Density-matrix conditions for a C₁₂H₁₀ non-Kekulé diradical with two squares in the Hubbard model

The molecule is C₁₂H₁₀, with the SMILES [CH2]C1=CC(=C)C1=C1C(=C)C=C1[CH2]. Its 12 carbons, numbered in that order, have one π orbital each, and the 13 bonds are 1–2–3–4–5, 6–7–8–9, 10–11–12, 2–6, 4–6, 7–11 and 8–10. The Hamiltonian is H = −t Σ hᵢⱼ + U Σ nᵢ↑nᵢ↓, where hᵢⱼ = Σσ (c†ᵢσ cⱼσ + h.c.) hops along a bond. Here t = 1 and U = 1, so energies are in units of t.

We bound E₀, the lowest energy of this finite lattice model with 12 π electrons and any spin, by minimizing ⟨H⟩ under conditions that every two-electron density matrix obeys. The dual solutions are verified in interval arithmetic.

Bounds are rounded outwards (lower ones down, upper ones up, after a tiny safety margin that can shift even round values). Gaps, gains and their percentages come from the printed numbers.

The Hückel levels are ±2.514, ±2.086, ±1 (twice), ±0.572 and 0 (twice), so 12 free electrons leave an open shell, with two in the two orbitals at 0. The best determinant found, which breaks spin symmetry with |n↑ − n↓| up to 0.42, gives E₀ ≤ −11.5545 and a Lanczos vector of spin 0 over 853,776 determinants gives E₀ ≤ −11.7635, a correlation energy of 0.2090.

Averaged over spin rotations and the eight permutations of the atoms that preserve H, the one- and two-electron density matrices have 1019 distinct entries, which fix ⟨H⟩ and are tied by ⟨Σnᵢ⟩ = 12 and ⟨c†c(Σnᵢ − 12)⟩ = 0. Condition D asks for ⟨A†A⟩ ≥ 0 for every combination A of products cc, which gives blocks of 78 singlet and 66 triplet pairs. Alone, it lets all 66 electron pairs take the ground state of two electrons with the one-body terms divided by 11. That energy is at least −0.4283 for a singlet and −0.4183 for a triplet, so E₀ ≥ 66×(−0.4283) = −28.2678. This puts 10.06 electrons in one orbital.

Q does the same for c†c†, and G for c†c less a constant, with 144 charge and 144 spin operators. T1 and T2 ask for ⟨A†A + AA†⟩ ≥ 0 with A made of ccc or of c†cc, in which three-electron terms cancel. Here their terms lie on at most two atoms or on one of the 20 connected triples. Symmetry splits the blocks further.

conditions | largest block | seconds | E₀ ≥ | gap/correlation energy
DQ | 26 | 2.6 | −12.544 | 373%
DG | 40 | 8.7 | −11.866 | 49%
DQG | 40 | 8.2 | −11.8497 | 41%
DQG + T1 | 46 | 11 | −11.8360 | 35%
DQG + T2 terms within a bond | 40 | 9.0 | −11.8497 | 41%
DQG + T2 terms on any two atoms | 112 | 13 | −11.8316 | 33%
DQG + T1 + T2 | 142 | 24 | −11.8115 | 23%

The optima found violate the missing conditions by these lowest eigenvalues, for A with a unit vector of coefficients over distinct products of spin orbitals.

optimum | Q (singlet, triplet) | G (charge, spin) | T1 (spin ½, 3/2) | T2 (spin ½, 3/2)
D | −4.9, −4.9 | −20, −50 | −3.9, −3.1 | −27, −27
DQ | imposed | −0.31, −0.19 | −0.035, −0.016 | −0.27, −0.17
DG | −0.042, −0.0028 | imposed | −0.018, −0.0031 | −0.025, −0.0049
DQG | imposed | imposed | −0.0030, −0.0025 | −0.0067, −0.0052
DQG + T1 | imposed | imposed | imposed | −0.0051, −0.0040

A most violated T2 operator at the DQG optimum has 4%, 93% and 3% of its weight on one, two and three atoms. Of the 0.0382 that T1 and T2 gain together, T1 alone brings 36% and T2 within bonds 0%. Taking one block out of DQG lowers its unrounded bound by 0.155 for G's spin block, 0.027 for G's charge block, 0.014 for D's singlets and 0.014 for Q's singlets, and by under 0.001 for D's triplets or Q's triplets. Some of the uncertified optimal moments compare with the symmetry-averaged trial state's as follows.

moment | DQ | DQG | all five | trial state
⟨n₁↑n₁↓⟩ | 0.089 | 0.159 | 0.165 | 0.170
⟨n₂↑n₂↓⟩ | 0.124 | 0.205 | 0.212 | 0.218
⟨n₃↑n₃↓⟩ | 0.098 | 0.160 | 0.166 | 0.177
⟨n₆↑n₆↓⟩ | 0.119 | 0.202 | 0.206 | 0.213
⟨h₁₂⟩ | 1.456 | 1.460 | 1.467 | 1.474
⟨h₂₃⟩ | 0.974 | 0.982 | 0.982 | 0.987
⟨h₂₆⟩ | 0.648 | 0.691 | 0.692 | 0.684
⟨h₆₇⟩ | 1.517 | 1.495 | 1.501 | 1.514
⟨S₁·S₂⟩ | −0.566 | −0.282 | −0.278 | −0.271
⟨S₂·S₃⟩ | −0.272 | −0.131 | −0.125 | −0.123
⟨S₂·S₆⟩ | −0.103 | −0.064 | −0.059 | −0.054
⟨S₆·S₇⟩ | −0.569 | −0.275 | −0.276 | −0.274
natural occupation 5 | 1.957 | 1.944 | 1.944 | 1.953
natural occupation 6 | 1.001 | 1.001 | 1.002 | 1.003
natural occupation 7 | 0.999 | 0.999 | 0.997 | 0.997
natural occupation 8 | 0.043 | 0.056 | 0.056 | 0.047

As U varies, the first three rungs give these lower bounds.

U | best determinant | trial spin | E₀ ≤ | DQ | DG | DQG | last gap/correlation energy
−4 | −29.745 | 0 | −30.756 | −264.001 | −31.448 | −31.345 | 58%
1 | −11.5545 | 0 | −11.7635 | −12.544 | −11.866 | −11.8497 | 41%
2 | −9.012 | 0 | −9.674 | −11.476 | −9.979 | −9.939 | 40%
4 | −5.745 | 0 | −6.756 | −10.045 | −7.406 | −7.345 | 58%
8 | −3.144 | 0 | −3.943 | −8.292 | −4.737 | −4.683 | 93%
16 | −1.611 | 0 | −2.079 | −6.351 | −2.695 | −2.673 | 127%